Band minimum with Rashba spin–orbit coupling and a Zeeman term, in a centred rectangular lattice with plane group cm

A spin-½ particle in the infinite plane has H = p² + 0.5 p₁σy − 0.5 p₂σx + 0.1 σz + V, where p₁ and p₂ are the components of −i∇ along ∇x and across it (on the side of ∇y), and

V = 3 C₁ + 0.8 C₂
C₁ = cos x cos y
C₂ = sin 2y

The coordinates are the phases bᵢ·r of the conventional cell's reciprocal basis, so ∇² = ∂x² + 2∂y², with energies in units of ħ²b₁²/2m. Reciprocal vectors G = (h, j) have integer entries with h + j even, and |G|² = h² + 2j². Bound its least energy E₁ over all Bloch vectors. Γ is the point k = 0.

Bounds are rounded outwards (lower ones down, upper ones up), and squared distances are rounded up. Percentages come from the printed numbers.

Term by term V ≥ −(3×1 + 0.8×1) = −3.8, and subdividing the cell proves V ≥ v = −3.34. First bound E₀, the least energy of p² + V, whose eigenfunction is positive and so fully symmetric.

function | t = p² | mean square
f₁ = 1 | 0 | 1
f₂ = cos x cos y | 3 | 1/4
f₃ = cos x sin y | 3 | 1/4
f₄ = cos 2x | 4 | 1/2
f₅ = cos 2y | 8 | 1/2
f₆ = sin 2y | 8 | 1/2
f₇ = cos 2x cos 2y | 12 | 1/4
f₈ = cos x sin 3y | 19 | 1/4

C₁f₁ = f₂
C₂f₁ = f₆
Vf₁ = 3 f₂ + 0.8 f₆
C₁f₂ = (1/4) f₁ + (1/4) f₄ + (1/4) f₅ + (1/4) f₇
C₂f₂ = (1/2) f₃ + (1/2) f₈
Vf₂ = 0.75 f₁ + 0.4 f₃ + 0.75 f₄ + 0.75 f₅ + 0.75 f₇ + 0.4 f₈

Orthogonal to f₁ and f₂, p² + V ≥ t + v ≥ 3 − 3.34 = −0.34. So E = −0.91 is a lower bound if the Schur complement of p² + V − E on f₁ and f₂ is nonnegative. Each other function lowers that by at most the product of its couplings over t + v − E, which leaves [[a, b], [b, c]], with
a = 0.91 − 0.32/5.57 ≥ 0.8525
c = 0.9775 − 0.04/0.57 − 0.28125/1.57 − 0.28125/5.57 − 0.140625/9.57 − 0.04/16.57 ≥ 0.6605
b = 0.75
As a > 0 and ac ≥ b², E₀ ≥ −0.91. From above, f₁ + u f₂ has energy (1.5 u + 0.75 u²)/(1 + 0.25 u²), and u = −0.83 gives E₀ ≤ −0.621. More functions give −0.7369 ≤ E₀ ≤ −0.7368.

Without V the least energy is min [p² − √(0.25 p² + 0.01)] = −0.1025, so E₁ ≥ −3.443. Multiplying the minimizing spinor plane wave by that eigenfunction gives E₁ ≤ E₀ − 0.1025 ≤ −0.839. Completing squares, H = (p₁ + 0.25σy)² + (p₂ − 0.25σx)² − 0.125 + 0.1σz + V. A gauge field, even a matrix one, can't bring the kinetic energy below that of the spinor's modulus, so this diamagnetic inequality gives E₁ ≥ E₀ − 0.125 − 0.1 ≥ −0.962. Or give a share s of p² to the spin terms and the rest to V, and add the two parts' least energies. These rows include the best of s = 0.1, 0.2, …, 0.9:

s | spin part ≥ | lattice part ≥ | E₁ ≥
0.1 | −0.629 | −0.807 | −1.436
0.3 | −0.221 | −0.986 | −1.207
0.5 | −0.145 | −1.248 | −1.393

V's symmetries, with the spin turned to match and time reversed for each reflection, leave 1/2 of the zone, a polygon with corners (1, 0), (−1, 0), (1, 1/4), (0, 3/4) and (−1, 1/4). Keep 86 spinor waves, and use H ≥ p² − 0.5 |p| − 3.44 on the rest, with |p| ≥ |G| − max |k|, in a Schur complement at energy 1.2, to get a lower matrix. Cut the domain into cells, and let μ be the lower matrix's least eigenvalue at k, which is at most the lowest band there. For any point c, μ − |k − c|² is concave in k, so its least value at the corners bounds the whole cell. With rounded entries, eight triangles give E₁ ≥ −1.105:

corners | μ there | c | squared distance to c | least difference
(0, 0), (−1, 0), (0, 1/8) | −0.884, −0.621, −0.880 | (−0.37, 0.05) | 0.142, 0.402, 0.149 | −1.029
(0, 1/8), (−1, 0), (−1, 1/4) | −0.880, −0.621, −0.662 | (−0.4, 0.17) | 0.165, 0.418, 0.373 | −1.045
(0, 1/8), (0, 3/4), (−1, 1/4) | −0.880, −0.662, −0.662 | (−0.35, 0.35) | 0.224, 0.443, 0.443 | −1.105
(1/2, 3/8), (0, 3/4), (0, 1/8) | −0.755, −0.662, −0.880 | (0.02, 0.35) | 0.232, 0.321, 0.102 | −0.987
(1/2, 3/8), (1, 1/4), (0, 3/4) | −0.755, −0.662, −0.662 | (0.5, 0.5) | 0.032, 0.375, 0.375 | −1.037
(1, 0), (0, 0), (0, 1/8) | −0.621, −0.884, −0.880 | (0.37, 0.05) | 0.402, 0.142, 0.149 | −1.029
(1, 0), (1/2, 3/8), (0, 1/8) | −0.621, −0.755, −0.880 | (0.37, 0.08) | 0.410, 0.191, 0.141 | −1.031
(1, 0), (1, 1/4), (1/2, 3/8) | −0.621, −0.662, −0.755 | (0.69, 0.23) | 0.202, 0.097, 0.079 | −0.834

Ritz's value at (3/64, 0), found by the bisection below, gives E₁ ≤ −0.883523. The slack is the distance to the best upper bound, as a share of E₀ − E₁ ≈ 0.147. Now bisect the worst cell repeatedly, each half keeping its parent's bound if that is better. Here the corner values and distances aren't rounded.

method | E₁ ≥ | slack | time
diamagnetic | −0.962 | 53% | –
sharing, s = 0.3 | −1.207 | 220% | –
three triangles | −1.673 | 537% | 13 ms
eight triangles | −1.104 | 150% | 47 ms
30 triangles | −0.918 | 23% | 0.3 s
120 triangles | −0.88380 | 0.19% | 1.1 s
500 triangles | −0.883526 | 0.0020% | 5.2 s

So −0.883526 ≤ E₁ ≤ −0.883523. At Γ the band is at least −0.88338, so the minimum isn't there. The spin terms gain between 1.43 and 1.44 times what they do without V. At other couplings:

spin–orbit terms times | E₀ − E₁ | without V | a near-best k
0.5 | [0.111, 0.112] | 0.100 | (0.002, 0)
1 | [0.146, 0.147] | 0.103 | (0.05, 0)
1.5 | [0.236, 0.237] | 0.158 | (0.35, 0)